Two qubits with YY coupling, and two modes with anisotropic coupling

With Pauli matrices X, Y, Z and untruncated oscillators a and b, in units of a's quantum,
H = 0.25Z₁ + 0.5Z₂ − 0.25Y₁Y₂ + a†a + 0.5b†b + [(0.3(X₁ + X₂) + 0.15i(Y₁ + Y₂))a† + h.c.] + [(0.3X₁ + 0.15iY₁ + 0.15X₂ + 0.075iY₂)b† + h.c.].
Bound the ground energy E from below, by sums of squares and by constraints on the ground state's moments.

Bounds are rounded outwards (lower ones down, upper ones up). Gaps and percentages come from the printed numbers, unless stated otherwise.

H is real and commutes with Z₁Z₂(−1)^(a†a + b†b). A Ritz state with up to 10 quanta gives E ≤ −1.27021526, which is S ≈ 0.480 below the uncoupled level at −0.7906. Dropping the squares A†A with A = 0.3(X₁ + X₂) + 0.15i(Y₁ + Y₂) + a and 0.5A†A with A = 0.6X₁ + 0.3iY₁ + 0.3X₂ + 0.15iY₂ + b leaves −0.50625 + 0.52Z₁ + 0.635Z₂ − 0.36X₁X₂ − 0.34Y₁Y₂, so E ≥ −1.6615, a gap of 0.82 S.

Any other squares A†A may be dropped too, if what remains acts on the qubits alone. Letting A combine a, a†, b, b† and qubit operators of the same symmetry gives −1.3215, closing 87% of that gap. Further terms in A, the best pair first, with the runners-up in brackets:
Z₁b and Z₁b†: −1.2869, 96% closed (in their place, the pair with X₁X₂b would reach about −1.2994 and that with Z₁Z₂b −1.2997).
Z₁a and Z₁a†: −1.2797, 98% closed (in their place, the pair with Z₂a would reach about −1.2815 and that with Z₂b −1.2838).
iX₁Y₂a and iX₁Y₂a†: −1.2754, 99% closed (in their place, the pair with Y₁Y₂a would reach about −1.2754 and that with iX₁Y₂b −1.2755).
Z₂a and Z₂a†: −1.2741, 99% closed (in their place, the pair with iX₁Y₂b would reach about −1.2745 and that with Y₁Y₂b −1.2745).

Pruned and rounded, such a certificate is H = R + Σ Qᵢⱼvᵢ†vⱼ, with Q positive semidefinite and given by its lower triangle:
v = (X₁, iY₁, X₂, iY₂, Z₁X₂, iZ₁Y₂, a, a†, b, b†),
Q = [0.299; −0.071, 0.129; 0.201, −0.093, 0.228; −0.129, 0.109, −0.167, 0.17; 0.032, −0.076, 0.047, −0.057, 0.049; −0.11, 0.052, −0.079, 0.062, −0.028, 0.049; 0.209, 0.074, 0.189, 0.045, −0.041, −0.044, 0.93; 0.091, −0.076, 0.111, −0.105, 0.041, −0.044, 0, 0.07; 0.201, 0.058, 0.038, −0.033, −0.052, −0.051, −0.072, 0.009, 0.417; 0.099, −0.092, 0.112, −0.108, 0.052, −0.051, −0.009, 0.072, 0, 0.083].
Expanding reproduces H's terms with oscillators, for example:
X₁a: 0.209 + 0.091 = 0.3
iY₁a: −0.074 − 0.076 = −0.15
X₂a: 0.189 + 0.111 = 0.3
iY₂a: −0.045 − 0.105 = −0.15
X₁b: 0.201 + 0.099 = 0.3
iY₁b: −0.058 − 0.092 = −0.15
X₂b: 0.038 + 0.112 = 0.15
iY₂b: 0.033 − 0.108 = −0.075
a†a: 0.93 + 0.07 = 1
b†b: 0.417 + 0.083 = 0.5
What remains is R = −1.077 − 0.11(Z₁ − Z₂) − 0.25X₁X₂ − 0.248Y₁Y₂ − 0.272Z₁Z₂, whose lowest eigenvalue gives E ≥ −1.351. This short version closes 79% of the first gap.

Allowing every A that is linear in the oscillators is the same as minimizing ⟨H⟩ over moments of degree 2 with all ⟨A†A⟩ ≥ 0, and gives −1.27065. An eigenstate also has ⟨[H, O]⟩ = 0, which that optimum violates. Of the most violated cases, these four gain most, with shares from unrounded bounds:
[H, Z₁X₂b] = −0.15Z₁ − 0.15X₁X₂ − 0.3iY₁X₂ + 0.075Z₁Z₂ − 0.5Z₁X₂b + iZ₁Y₂b + 0.3(X₁X₂ab − X₁X₂a†b − Z₁Z₂ab + Z₁Z₂a†b + X₁X₂b² − X₁X₂b†b) − 0.6i(Y₁X₂ab + Y₁X₂a†b + Y₁X₂b² + Y₁X₂b†b) − 0.15(Z₁Z₂b² − Z₁Z₂b†b) has the mean 0.0079. Imposed alone, it closes 5.6% of what is left.
[H, iY₂b] = 0.075 − 0.15Z₂ − 0.3iX₁Y₂ + 0.15Y₁Y₂ + X₂b − 0.5iY₂b − 0.6(Z₂ab + Z₂a†b) − 0.3(Z₂b² + Z₂b†b) has the mean 0.0090. Imposed alone, it closes 5.3% of what is left.
[H, X₂b] = −0.15 + 0.075Z₂ − 0.3X₁X₂ − 0.15iY₁X₂ − 0.5X₂b + iY₂b + 0.5iY₁Z₂b − 0.3(Z₂ab − Z₂a†b) − 0.15(Z₂b² − Z₂b†b) has the mean 0.0061. Imposed alone, it closes 5.2% of what is left.
[H, X₁Z₂b] = −0.3Z₂ − 0.075X₁X₂ − 0.15iX₁Y₂ + 0.15Z₁Z₂ − 0.5X₁Z₂b + 0.5iY₁Z₂b + 0.3(X₁X₂ab − X₁X₂a†b − Z₁Z₂ab + Z₁Z₂a†b − Z₁Z₂b² + Z₁Z₂b†b) − 0.6i(X₁Y₂ab + X₁Y₂a†b) + 0.15(X₁X₂b² − X₁X₂b†b) − 0.3i(X₁Y₂b² + X₁Y₂b†b) has the mean −0.0058. Imposed alone, it closes 4.5% of what is left.
A ground state has ⟨O†[H, O]⟩ ≥ 0 as well, since O cannot lower its energy. The cases that limit the fourth moments are
O = a²: ⟨0.6(X₁a†²a + X₂a†²a) + 0.3i(Y₁a†²a + Y₂a†²a) + 2a†²a²⟩ ≤ 0.
O = ab: ⟨0.3(X₁a†b†a + X₁a†b†b + X₂a†b†b) + 0.15i(Y₁a†b†a + Y₁a†b†b + Y₂a†b†b) + 0.15X₂a†b†a + 0.075iY₂a†b†a + 1.5a†b†ab⟩ ≤ 0.
O = b²: ⟨0.6X₁b†²b + 0.3iY₁b†²b + 0.3X₂b†²b + 0.15iY₂b†²b + b†²b²⟩ ≤ 0.

In the table O runs over the products whose commutator fits the degree, and ⟨Oᵢ†[H, Oⱼ]⟩ is a positive matrix.
constraints | moments | lower bound | gap/S | time
degree 2: squares | 65 | −1.27065 | 9.1e-4 | 20 ms
and [H, O] | 65 | −1.270280 | 1.3e-4 | 20 ms
and O†[H, O] | 65 | −1.270278 | 1.3e-4 | 50 ms
degree 4: squares alone | 291 | −1.27065 | 9.1e-4 | 0.2 s
and O†[H, O] for O = a², ab, b² | 291 | −1.270238 | 4.7e-5 | 0.2 s
and [H, O] | 291 | −1.2702186 | 7.0e-6 | 0.2 s
and O†[H, O] | 291 | −1.27021527* | 2.1e-8 | 0.9 s
*Proved, but the solver was too inaccurate to tell whether these constraints give more.
Squares of degree 4 alone gain nothing, as their quartic terms cannot cancel. The solver's residuals are bounded with the ground state's ‖aᵏψ‖ ≤ 0.9ᵏ and ‖bᵏψ‖ ≤ 1.35ᵏ, which follow from taking those powers for O. Maximizing ⟨H⟩ under the last row's constraints gives E ≤ −1.2702152 with no trial state.

With ⟨H⟩ held below the Ritz bound, the sixth row encloses these moments of the equal mixture of ground states:
moment | first row's optimum (uncertified) | proved
⟨Z₁⟩ | −0.553 | [−0.5527, −0.5526]
⟨Z₂⟩ | −0.760 | [−0.7629, −0.7628]
⟨Y₁Y₂⟩ | 0.268 | [0.2678, 0.2679]
⟨X₁a⟩ | −0.338 | [−0.3372, −0.3370]
⟨iY₁a⟩ | 0.208 | [0.2072, 0.2073]
⟨X₂a⟩ | −0.309 | [−0.3062, −0.3061]
⟨iY₂a⟩ | 0.214 | [0.2150, 0.2151]
⟨X₁b⟩ | −0.458 | [−0.4571, −0.4569]
⟨iY₁b⟩ | 0.259 | [0.2573, 0.2575]